The double occupancy of H in HSiP from energy bounds alone

HSiP is linear, in the order H–Si–P along z. It has Si–H = 1.49 Å and Si–P = 1.96 Å. Ĥ is the Coulomb Hamiltonian of 10 electrons (20 more are frozen) in 9 orbitals: 7σ² 8σ² 9σ² 3π⁴ of Hartree–Fock (RHF) in cc-pVDZ, and the 4 virtual combinations closest to the STO-3G space. Its rounded integrals define a finite-basis problem, not the continuum one. Energies are in mEh, with totals counted from E(RHF) = −630.169 Eh. The Fock levels are 7σ −810 (58% on P), 8σ −639, 9σ −423 (65% on P), 3π −321 (59% on P), 4π 162 (59% on Si), 10σ 203 (39% on Si) and 11σ 670 (55% on Si). Percentages are uncertified weights of orbitals on atoms and, below, of vectors in excitations i → a of the RHF determinant (only the largest are listed).

ψ is the lowest of 1436 ¹A₁ states (in C₂v), and A is the double occupancy of H, n↑n↓ in its atomic 1s orbital. Operators are projected on these states. Atomic orbitals are the valence STO-3G functions, projected on the active orbitals and Löwdin-orthogonalized. Enclose ⟨A⟩ in ψ from the concavity of the lowest energy of Ĥ + λA, using a sharp floor under the second level and these trial states, found anew at each λ in fixed orbitals: configuration interaction truncated by excitation rank. Bounds are rounded outwards. Widths are taken from the printed bounds; other table entries, intermediate steps and diagnostics use unrounded values.

As exceptions, the worked example's bounds on ⟨A⟩, its δ, each λ* and ratios quoted in the text come from the printed numbers. The Ritz bound U is rounded up, and Temple's L down.

The RHF value is 0.289. A's spectrum lies between A₋ = 0 and A₊ = 1. With ψ as a trial state, the lowest ¹A₁ level of Ĥ + λ(A − 0.29) obeys E₀(λ) ≤ E₀(0) + λ(⟨A⟩ − 0.29). So ⟨A⟩ is enclosed by a Ritz bound U ≥ E₀(0) and Temple's L = E − σ²/(β − E) ≤ E₀(±λ), where E and σ are a trial state's mean energy and spread. β is the second level (at λ = 0, 93% 3π → 4π) rounded down, and is proved by an untimed Cholesky factorization after lifting the lowest state. λ is in mEh.

CISDTQ5 (1163 functions) has U = −96.01. At λ = 100, L = −103.572 − 23.527²/(134 + 103.572) ≈ −105.91, so ⟨A⟩ ≥ 0.29 + (−105.91 + 96.01)/100 ≈ 0.191. At λ = −100, L = −93.087 − 19.494²/(143 + 93.087) ≈ −94.70, so ⟨A⟩ ≤ 0.29 + (−96.01 + 94.70)/100 ≈ 0.277.
λ | E | σ | β | L | ⟨A⟩
−500 | −143.67 | 18.0 | 89 | −145.06 | ≤ 0.389
−200 | −95.70 | 17.7 | 140 | −97.03 | ≤ 0.296
−100 | −93.09 | 19.5 | 143 | −94.70 | ≤ 0.277
−50 | −93.91 | 20.5 | 143 | −95.69 | ≤ 0.284
−20 | −95.03 | 21.1 | 142 | −96.92 | ≤ 0.336
0 | −96.01 | 21.5 | 141 | −97.97 | –
20 | −97.18 | 21.9 | 140 | −99.22 | ≥ 0.129
50 | −99.27 | 22.5 | 138 | −101.42 | ≥ 0.181
100 | −103.57 | 23.5 | 134 | −105.91 | ≥ 0.191
200 | −114.91 | 25.3 | 123 | −117.61 | ≥ 0.182
500 | −164.79 | 29.6 | 73 | −168.47 | ≥ 0.145

Summed over excited states, the uncertified curvature −E₀″(0) is χ = 2×0.231²/549 (57% 8σ → 10σ) + 2×0.0935²/689 (36% 9σ² → 4π²) + 2×0.111²/888 (19% 8σ → 11σ) + 2×0.152²/1094 (19% 8σ² → 10σ²) + … ≈ 0.000463. If the uncertainty δ = U − L(0) = 1.96 and χ stayed constant, ±λ would give a width of 2δ/λ + χλ, which is least, 0.085, at λ* = √(3.92/0.000463) ≈ 92. Of the actual 0.086, rounding aside, about 54% comes from curvature, 42% from the errors of L and the rest from the error of U.

For each trial space, trying round λ in a range set by λ*, the excitation gap and A's spread, and with the width in units of 0.0533, the distance from RHF's 0.2891 to the uncertified true 0.2358:
trial | dimension | ms each | δ | λ* | best λ tried | lower | upper | width
RHF | 1 | <0.1 | 750 | 1800 | 200, −500 | A₋ | A₊ | 19
CISD | 78 | 0.5 | 67 | 540 | 1000, −500 | A₋ | 0.61 | 11
CISDT | 298 | 4 | 55 | 490 | 1000, −500 | 0.02 | 0.49 | 8.8
CISDTQ | 751 | 42 | 4.0 | 130 | 200, −100 | 0.16 | 0.30 | 2.6
CISDTQ5 | 1163 | 160 | 2.0 | 92 | ±100 | 0.191 | 0.277 | 1.6
CISDTQ56 | 1380 | 260 | 0.054 | 15 | ±20 | 0.228 | 0.244 | 0.30

From CISDTQ5 to CISDTQ56, δ shrinks 37-fold and the width 5.4-fold. The RHF value, 0.2891, is first excluded by CISDTQ5, and CISDTQ56 proves that correlation in this space lowers ⟨A⟩ by 0.045 to 0.062.

Varying Si–P, with new orbitals but λ kept near its best value above, CISDTQ56 gives:
Si–P | RHF value | β − U | δ | λ | lower | upper
1.70 Å | 0.296 | 298 | 0.015 | ±10 | 0.2392 | 0.2469
1.96 Å | 0.289 | 237 | 0.054 | ±20 | 0.228 | 0.244
2.30 Å | 0.296 | 176 | 0.23 | 50, −20 | 0.220 | 0.254
2.60 Å | 0.318 | 131 | 0.50 | ±50 | 0.226 | 0.272
3.10 Å | 0.348 | 78 | 0.67 | ±50 | 0.252 | 0.308